The one-dimensional soft-Coulomb model of [Li–H–H–H]²⁺

Four electrons on a continuous line repel by w(r) = 1/√(r² + 2.25), in atomic units. Fixed nuclei of charges 3, 1, 1 and 1 at x = −4, 0, 1.5 and 4 attract each with v(x) = −3/√((x + 4)² + 2.25) − 1/√(x² + 2.25) − 1/√((x − 1.5)² + 2.25) − 1/√((x − 4)² + 2.25). E is the lowest singlet, and E′ the lowest triplet. Nuclear repulsion is not included.

Bounds, including those on v, orbital energies and Onsager's cost, are rounded outwards (lower ones down, upper ones up). Gaps and the percentage recovered come from the printed numbers.

Cutting the line at ±14 with Neumann conditions can only lower E, and v ≥ −0.488 outside. With one, two, three or four electrons out there, their repulsion dropped and the rest bounded as below, the energy is at least −5.318 − 0.488 = −5.806, −3.919 − 2 × 0.488 = −4.895, −2.194 − 3 × 0.488 = −3.658 or −4 × 0.488 = −1.952. So a lower bound for |x| < 14 holds on the whole line, up to −5.806.

At the nuclei, v(−4) = −2 − 1/√18.25 − 1/√32.5 − 1/√66.25 = −2.532, v(0) = −3/√18.25 − 2/3 − 1/√4.5 − 1/√18.25 = −2.074, v(1.5) = −3/√32.5 − 1/√4.5 − 2/3 − 1/√8.5 = −2.007 and v(4) = −3/√66.25 − 1/√18.25 − 1/√8.5 − 2/3 = −1.612. Inside the cuts, orbitals 1 to 5 have energies of at least −2.194, −1.919, −1.670, −1.453, −1.225. Dropping w gives E ≥ −2 × 2.194 − 2 × 1.919 = −8.226.

Onsager: w is positive definite, so the four electrons with countercharges 1.7, 0.8, 0.7 and 0.5 at −4, 0, 1.5 and 4 have energy ≥ 0, self-terms included. In place of their repulsion, v becomes −1.3/√((x + 4)² + 2.25) − 0.2/√(x² + 2.25) − 0.3/√((x − 1.5)² + 2.25) − 0.5/√((x − 4)² + 2.25), at a cost of ½(4 + 1.7² + 0.8² + 0.7² + 0.5²)w(0) + 0.56w(1.5) + 0.35w(2.5) + 1.76w(4) + 1.19w(5.5) + 0.85w(8) ≤ 3.866. The new levels inside the cuts give E ≥ −2 × 0.816 − 2 × 0.626 − 3.866 = −6.750, recovering 77% of w's effect (about 1.91).

A preliminary trial state gives E ≤ −6.31. Bazley's inequality w ≥ P[P(w + c)⁻¹P]⁻¹P − c holds for any projection P and shift c > 0. If P keeps the orbital products with energy under the cutoff −6.31 + 6c, all others stay at or above −6.31, and a finite matrix gives the bound. Projected singly, the pairs in the orbitals (1,1,2,2), even or odd under exchange, would trade means for harmonic means:
pair | number | ⟨w⟩ | 1/⟨1/(w + 0.05)⟩ − 0.05
(1,1) even | 1 | 0.526 | 0.491
(1,2) odd | 3 | 0.289 − 0.029 ≈ 0.260 | 0.236
(1,2) even | 1 | 0.289 + 0.029 ≈ 0.318 | 0.265
(2,2) even | 1 | 0.454 | 0.385
First order is about −8.226 + 0.526 + 3 × 0.260 + 0.318 + 0.454 ≈ −6.148. The cutoff −6.01 keeps 146 singlets and gives −6.322. The best trial state's main configurations in the first eight orbitals have these uncertified weights.
orbitals | energy | in that matrix's lowest state | in the best trial state
(1,1,2,2) | −2 × 2.194 − 2 × 1.919 = −8.226 | 0.6326 | 0.6313
(1,1,2,3) | −2 × 2.194 − 1.919 − 1.670 = −7.977 | 0.1914 | 0.1913
(1,1,2,4) | −2 × 2.194 − 1.919 − 1.453 = −7.760 | 0.1077 | 0.1080
(1,2,2,3) | −2.194 − 2 × 1.919 − 1.670 = −7.702 | 0.0302 | 0.0296
(1,1,2,5) | −2 × 2.194 − 1.919 − 1.225 = −7.532 | 0.0122 | 0.0123
(1,2,2,5) | −2.194 − 2 × 1.919 − 1.225 = −7.257 | 0.0040 | 0.0042
(1,2,2,4) | −2.194 − 2 × 1.919 − 1.453 = −7.485 | 0.0033 | 0.0034
all others | – | 0.0186 | 0.0199

Rayleigh–Ritz with walls at ±14 gives upper bounds, and gaps are relative to w's effect, 1.91.
c | cutoff | Neumann states | lower | upper | gap | time
0.05 | −6.01 | 146 | −6.3220 | −6.3184 | 0.19% | 90 ms
0.15 | −5.41 | 351 | −6.3202 | −6.3187 | 0.079% | 0.15 s
0.3 | −4.51 | 1045 | −6.31939 | −6.31897 | 0.022% | 0.67 s
So −6.31939 ≤ E ≤ −6.31897. The trial state has ⟨Σw⟩ ≈ 1.76 and largest natural occupations 1.990, 1.939, 0.059, 0.009, with 1.96, 0.75, 0.89 and 0.40 electrons nearest to x = −4, 0, 1.5 and 4.

The same method encloses the other state.
state | bound without w (inside the cuts) | main orbitals and weight | lower | upper | minus E
lowest triplet | −7.977 | (1,1,2,3), 50% | −6.17421 | −6.17373 | [0.14476, 0.14566]

Moving the four nuclei gives:
spacings | nuclear repulsion | that plus E | E′ − E
3, 0.5, 1.5 | 3.7608 | [−3.46691, −3.46643] | [0.28705, 0.28883]
3.5, 1, 2 | 3.1229 | [−3.60682, −3.60592] | [0.21477, 0.21687]
4, 1.5, 2.5 | 2.645543 | [−3.67385, −3.67342] | [0.14476, 0.14566]
4.5, 2, 3 | 2.2838 | [−3.70174, −3.70082] | [0.09103, 0.09364]
5.5, 3, 4 | 1.7840 | [−3.7022, −3.7004] | [0.0313, 0.0360]